A two-dimensional donor in a three-quarter disc: Temple and Lehmann bounds

In effective atomic units, H = −½∇² − 2/r acts in the 2D continuum region r < 1, 0 < φ < 3π/2, with ψ = 0 at r = 1 and ψ = 0 on the flat part of the boundary. The wave function is regular at r = 0. Enclose E, the lowest level with the angular factor sin(2φ/3). Levels are counted within that sector.

Bounds, including intermediate ones, are rounded outwards (lower ones down, upper ones up). Gaps and percentages come from the printed numbers.

If E < ρ ≤ E₂, the second level, then (H − E)(H − ρ) ≥ 0. That gives Temple's E ≥ ⟨H⟩ − variance/(ρ − ⟨H⟩) whenever ⟨H⟩ < ρ. Removing the wall at r = 1 lowers every level, to the Coulomb level n = 2/3 + 3/2 = 13/6, so E₂ ≥ −2²/(2·(13/6)²) ≥ −0.4261. A share 0.26 of the kinetic energy holds −2/r above its level n = 7/6, −(72/49)/0.26. The other 0.74 sees the empty cavity, whose second level exceeds 21.32, so E₂ ≥ 0.74·21.32 − (72/49)/0.26 ≥ 10.12. The tangent 2/r ≤ (55/288)/r² + 288/55 turns the empty cavity's Bessel order 2/3 into 1/4. That function's second positive zero exceeds 5.906, so E₂ ≥ 5.906²/2 − 288/55 ≥ 12.20. Rounding down, take ρ = 12.

The angular factor is an eigenfunction of the angular Laplacian with eigenvalue −4/9. Put r = x and write the radial function as r^(2/3) f(x). On 0 < x < 1,
  Hf = [−3x f″ − 7f′ − 12f]/(6x).
The measure is x^(7/3) dx, and f needs f(1) = 0. The first three basis functions are
  f₁ = 1 − x,  Hf₁ = −(5/6)/x + 2
  f₂ = x − x²,  Hf₂ = −(7/6)/x + 4/3 + 2x
  f₃ = x² − x³,  Hf₃ = −10/3 + (9/2)x + 2x²
i, j | ⟨fᵢ, fⱼ⟩ | ⟨fᵢ, Hfⱼ⟩ | ⟨Hfᵢ, Hfⱼ⟩
1, 1 | 27/1040 | 57/1820 | 491/1680
1, 2 | 27/1976 | 3/104 | 10397/21840
2, 2 | 27/3344 | 357/9880 | 2501/3120
1, 3 | 27/3344 | 183/7904 | 1109/2184
2, 3 | 27/5225 | 2787/86944 | 52469/59280
3, 3 | 27/7700 | 1293/41800 | 571061/521664

Alone, f₁ has ⟨H⟩ = 76/63 ≈ 1.206 and variance 9.802. Subtracting 9.802/10.79 ≈ 0.908 gives E ≥ 0.298.
The 2×2 secular equation 8505ε² − 149454ε + 111188 = 0 has roots 0.77845 and 16.795 (rounded up), so E ≤ 0.77845. Lehmann's vector, which maximizes the Temple bound, is near
  f = 7f₁ − 4f₂ = 7 − 11x + 4x²,
  Hf = −(7/6)/x + 26/3 − 8x,
with ⟨H⟩ = 4004/5121 ≈ 0.78188 and variance 0.1550. Subtracting 0.1550/11.22 ≈ 0.01381 gives E ≥ 0.7680.
The 3×3 secular equation ε³ − 63.0317ε² + 783.711ε − 570.600 ≈ 0 has roots 0.77590, 15.846 and 46.410 (rounded up), so E ≤ 0.77590. Lehmann's vector is near
  f = 57f₁ − 41f₂ + 7f₃ = 57 − 98x + 48x² − 7x³,
  Hf = (1/3)/x + 36 − (101/2)x + 14x²,
with ⟨H⟩ ≈ 0.7760231 and variance 0.002001. Subtracting 0.002001/11.22 ≈ 0.0001783 gives E ≥ 0.775844.

More polynomials close the gap, which is given relative to Δ = E₂ − E ≈ 14.6:
functions | Ritz upper | Temple with Ritz's vector | Lehmann lower | gap/Δ | seconds
1 | 1.21 | 0.29 | 0.29 | 0.063 | 0.001
2 | 0.779 | 0.761 | 0.768 | 7.5e-4 | 0.002
3 | 0.775897 | 0.775797 | 0.775851 | 3.2e-6 | 0.002
4 | 0.7758894 | 0.7758856 | 0.7758874 | 1.4e-7 | 0.003
6 | 0.775889208803 | 0.775889208755 | 0.775889208779 | 1.6e-12 | 0.006

The lower bound that each floor gives, with three functions (the last is min Hψ/ψ for a polynomial with one node):
floor | ρ | Lehmann
free atom | −0.4261 | no bound
shared kinetic energy | 10.12 | 0.7758310
inverse-square tangent | 12.2 | 0.7758532
local energy | 15.3 | 0.7758877
At ρ = 12, raising the lower bound from 0.775851 to 0.775889208779 closes 83% of the 3-function gap.

The sector's lowest level of H + gr² is concave in g, with slope ⟨r²⟩. Local-energy bounds put it above 0.800782 at g = 0.1, above 0.750953 at g = −0.1 and below 0.775890 at g = 0. The two chords give 0.24892 ≤ ⟨r²⟩ ≤ 0.24937.